Three strictly correlated electrons in a dot of 10 squares

In the continuous plane, the density ρ is constant on unit squares, listed with their lowest corners: A (2,0) 0.25, B (4,0) 0.15, C (0,1) 0.25, D (1,1) 0.65, E (3,1) 0.35, F (4,1) 0.25, G (5,1) 0.15, H (6,1) 0.1, J (3,2) 0.55, K (4,2) 0.3. Pairs at distance d repel with w = 1/d. V is the least mean repulsion of any plan, a joint distribution of the 3 positions with density ρ.

Bounds on V are rounded outwards (lower ones down, upper ones up). Gaps come from the printed numbers.

With ∫rρ = (9.5, 4.95) and ∫r²ρ = 46.90, the mean d² of a pair is at most (46.90 − 114.75/3) = 8.65, which would need a fixed centre of mass. As w is falling and convex in d², V ≥ 1.020.

A plan on cell centres becomes a continuous one, with the same distances, when all particles slide together across their cells. This one gives V ≤ 1.286:
probability | cells | d² | repulsion, rounded
0.05 | ACJ | 5, 5, 10 | 0.447 + 0.447 + 0.316 = 1.210
0.1 | ACK | 5, 8, 17 | 0.447 + 0.354 + 0.243 = 1.044
0.1 | AGJ | 10, 5, 5 | 0.316 + 0.447 + 0.447 = 1.210
0.15 | BDJ | 10, 5, 5 | 0.316 + 0.447 + 0.447 = 1.210
0.1 | CEK | 9, 17, 2 | 0.333 + 0.243 + 0.707 = 1.283
0.05 | DEG | 4, 16, 4 | 0.500 + 0.250 + 0.500 = 1.250
0.1 | DEH | 4, 25, 9 | 0.500 + 0.200 + 0.333 = 1.033
0.1 | DEK | 4, 10, 2 | 0.500 + 0.316 + 0.707 = 1.523
0.25 | DFJ | 9, 5, 2 | 0.333 + 0.447 + 0.707 = 1.487

For a lower bound, take any plan and round each coordinate up or down at random, independently and without bias, to a mesh of spacing h. That adds a variance of h²/6 on average, so if w″ ≤ κ the repulsion rises by at most κh²/6 for each pair and axis, or κh² in all. Lowering 1/d to (3c² − d²)/(2c³) for d < c makes κ = 2/c³. Whatever the plan, each cell's weight goes equally to its corners, giving node occupations m. So for any potential u on the nodes, the rounded plan costs at least the mesh bound, Σmu + min(repulsion − Σu), minimized over all their configurations. For h = 1 and c = 2.5, with an optimal u rounded:
y = 0, x = 2, 3, 4, 5: m = 0.0625, 0.0625, 0.0375, 0.0375; u = 0.273, 0.323, 0.264, 0.175
y = 1, x = 0, 1, 2, 3, 4, 5, 6, 7: m = 0.0625, 0.225, 0.225, 0.15, 0.1875, 0.1375, 0.0625, 0.025; u = 0.09, 0.244, 0.414, 0.495, 0.441, 0.289, 0.13, 0
y = 2, x = 0, 1, 2, 3, 4, 5, 6, 7: m = 0.0625, 0.225, 0.1625, 0.225, 0.3625, 0.175, 0.0625, 0.025; u = 0.093, 0.266, 0.436, 0.526, 0.478, 0.336, 0.139, 0.007
y = 3, x = 3, 4, 5: m = 0.1375, 0.2125, 0.075; u = 0.391, 0.365, 0.243
Rounded down, Σmu is 1.0575 and the minimum is 0.0315, with particles at (2, 1), (2, 2) and (5, 2).

Finer meshes, with upper bounds from sliding plans across cells of side h (the best of which stands for V in gap/V), give
h | nodes | c | mesh bound | κh², rounded up | V ≥ | V ≤ | gap/V | time
1 | 23 | 2.5 | 1.089 | 0.128 | 0.961 | 1.286 | 27% | 0.03 s
1/2 | 65 | 2.2 | 1.152 | 0.047 | 1.105 | 1.214 | 9.1% | 0.08 s
1/3 | 127 | 2 | 1.173 | 0.028 | 1.145 | 1.201 | 4.7% | 0.3 s
1/4 | 209 | 2 | 1.176 | 0.016 | 1.160 | 1.197 | 3.1% | 1 s
1/6 | 433 | 1.9 | 1.1835 | 0.0081 | 1.1754 | 1.1934 | 1.5% | 10 s

Averages over the finest plan (uncertified):
one electron in | the others' centre | nearest neighbour
A, around (2.5, 0.5) | (3.1, 2.0) | 2.2
B, around (4.5, 0.5) | (2.7, 2.0) | 2.2
C, around (0.5, 1.5) | (3.8, 1.8) | 2.6
D, around (1.5, 1.5) | (4.2, 1.7) | 2.3
E, around (3.5, 1.5) | (3.0, 2.0) | 1.9
F, around (4.5, 1.5) | (2.4, 1.7) | 1.9
G, around (5.5, 1.5) | (2.5, 1.7) | 2.2
H, around (6.5, 1.5) | (2.8, 1.7) | 2.8
J, around (3.5, 2.5) | (3.1, 1.1) | 2.0
K, around (4.5, 2.5) | (2.0, 1.4) | 2.0